Moment hierarchy for the spin-1/2 anisotropic XY model on the NbO net, η = 0.25

Spins 1/2 with Pauli matrices X, Y, Z sit on the infinite NbO net (a cubic net of square-planar sites). Its 3D cell has three sites (A1 to A3), and A2(−1,−1,0) is A2 shifted by (−1,−1,0) cells. Each cell's six bonds are equivalent, with J = 1: A1–A2, A1–A2(−1,−1,0), A1–A3(−1,0,0), A1–A3(0,0,1), A2–A3, A2–A3(0,1,1).
H = Σ J (XᵢXⱼ + η YᵢYⱼ) counts each bond once, with η = 0.25. Bound the ground-state energy per site, e.

Bounds and proved ranges are rounded outwards (lower ends down, upper ends up). Gaps and percentages come from the printed numbers.

Let x be the mean of ⟨XX⟩ over the bonds and y that of ⟨YY⟩ over the bonds. Then e = 2x + 0.5 y. Squares give a first bound. Products are symmetrized, so that anticommuting strings cancel, and a string outside H is bounded by ±1.
Call A1 site 0 and A2, A3(−1,0,0), A3(0,0,1), A2(−1,−1,0) sites 1 to 4, with T₁ = X₀X₁+X₀X₂+X₀X₃+X₀X₄ and T₂ = Y₀Y₁+Y₀Y₂+Y₀Y₃+Y₀Y₄. For V = 4.4 + T₁ + 0.3 T₂,
  0 ≤ V² = 19.36 + 8.8 T₁ + 2.64 T₂ + T₁² + 0.6 T₁T₂ + 0.09 T₂².
On average T₁ = 4x, T₂ = 4y, T₁² ≤ 16, T₁T₂ ≤ 4 and T₂² ≤ 16, so 35.2 x + 10.56 y ≥ −39.2.
Multiplying by 0.04735 gives e ≥ −1.85612 + R, with the remainder R = 0.33328 x − 0.00002 y (rounded away from zero). Since x ≥ −1 and y ≤ 1, R ≥ −0.3333. So e ≥ −2.1895.

Any state bounds e from above. These repeat a unit along the given cell vectors, perhaps with commuting or disjoint gates on top, so that interval arithmetic can evaluate them on the infinite lattice.
optimized unit | repeated by | e ≤
six unentangled spins | (1,1,0) (1,0,1) (0,1,1) | −2 + 10⁻⁶
six spins with 12 commuting gates exp(−iθSᶻSᶻ), one a bond, in local axes | (1,1,0) (1,0,1) (0,1,1) | −2.0103
one 12-site cluster | (2,2,0) (1,0,1) (0,1,1) | −2.0060
one 12-site cluster joined by three 4-site gates | (1,2,1) (1,0,1) (1,0,−1) | −2.0095

The matrix ⟨P†Q⟩ over any list of operators is positive semidefinite in every state. A ground state averaged over symmetries keeps its energy, so entries can be equated under translations and 48 point operations, and many vanish or coincide by spin symmetries and time reversal. Optimizing over the remaining entries, or moments, is a semidefinite program, whose dual certificate is verified in interval arithmetic. The list is centred on A1, with 1 included, and reach is the sum of an operator's sites' distances from the centre, in bonds. For example, with A1, A2, A3(−1,0,0), A3(0,0,1) as sites 0 to 3, the matrix's real part includes
P \ Q | X₀ | X₁ | X₂ | iZ₀Y₂ | iZ₀Y₃
X₀ | 1 | x | x | y | y
X₁ | x | 1 | ⟨X₁X₂⟩ | 0 | 0
X₂ | x | ⟨X₁X₂⟩ | 1 | −⟨Z₀Z₂⟩ | 0
iZ₀Y₂ | y | 0 | −⟨Z₀Z₂⟩ | 1 | ⟨Y₂Y₃⟩
iZ₀Y₃ | y | 0 | 0 | ⟨Y₂Y₃⟩ | 1

rung | operators added (how many) | moments | e ≥ | relative gap to −2.0103 | uncertified x, y | seconds
1 | X, Y, Z to reach 1 (15); H's own bond strings to reach 1 (8) | 9 | −2.0616 | 2.6% | −0.97, −0.24 | <0.1
2 | X, Y, Z to reach 3 (135); H's own bond strings to reach 5 (104) | 219 | −2.0616 | 2.6% | −0.97, −0.24 | 0.2
3 | other Pauli strings on bonds to reach 3 (112) | 395 | −2.0121 | 0.090% | −0.99, −0.05 | 0.3
4 | products of spins two steps apart to reach 2 (162) | 953 | −2.0110 | 0.035% | −0.99, −0.05 | 1
5 | three-spin products to reach 2 (162) | 1103 | −2.0106 | 0.015% | −0.99, −0.04 | 2
6 | X, Y, Z to reach 4 (285); H's own bond strings to reach 7 (256); other Pauli strings on bonds to reach 5 (364); three-spin products to reach 3 (486) | 3665 | −2.0105 | 0.0099% | −0.99, −0.04 | 35
Three-spin products live on connected triples.

Starting from rung 5's −2.0106, each group of operators is either dropped or extended by one shell, and the extensions' gains were used to choose rung 6:
operators | e ≥ if dropped | next reach (how many) | moments | e ≥ if extended
X, Y, Z | −2.0106 | 4 (285) | 1718 | −2.0106
H's own bond strings | −2.0107 | 7 (256) | 1649 | −2.0105
other Pauli strings on bonds | −2.0106 | 5 (364) | 1929 | −2.0106
products of spins two steps apart | −2.0106 | not run | – | –
three-spin products | −2.0110 | 3 (486) | 1463 | −2.0105

Rung 6 raises the −2.1895 worked out above to −2.0105, with a separate certificate that isn't printed. So −2.0105 ≤ e ≤ −2.0103. Diagonalizing 12 sites with periods (1,1,2) (1,−1,0) (0,1,−1) gives an uncertified −2.0106, which the lower bound rules out for the infinite lattice. Minimizing and maximizing a mean under rung 5 and e ≤ −2.0103 bounds it too.
symmetry-averaged mean | rung 6, uncertified | best trial state | proved range
x | −0.995 | −0.995 | −0.997 to −0.993
y | −0.042 | −0.041 | −0.049 to −0.036
XX on A1–A3 (2 steps) | 0.993 | not run | 0.990 to 0.995
XX on A1–A1(1,1,0) (2 steps) | 0.993 | not run | 0.990 to 0.995
XX on A1–A1(1,0,0) (3 steps) | −0.993 | not run | −0.995 to −0.990
XX on A1–A3(0,1,0) (3 steps) | −0.993 | not run | −0.995 to −0.990
XX on A1–A1(0,1,1) (4 steps) | 0.993 | not run | not run

At other values of η, rung 5 and a state with commuting gates, its repeating unit and angles chosen afresh for each row, give these bounds, beside the rung's uncertified means:
η | e ≥ | e ≤ | relative gap | x | y | XX on A1–A3
−0.35 | −2.0208 | −2.0202 | 0.030% | −0.99 | 0.06 | 0.99
−0.15 | −2.0038 | −2.0037 | 0.0050% | −1.00 | 0.03 | 1.00
0.05 | −2.0005 | −2.0004 | 0.0050% | −1.00 | −0.01 | 1.00
0.45 | −2.0348 | −2.0333 | 0.074% | −0.98 | −0.08 | 0.98
0.65 | −2.0757 | −2.0688 | 0.33% | −0.96 | −0.13 | 0.94
1.05 | −2.3016 | −2.2513 | 2.2% | −0.32 | −0.79 | 0.20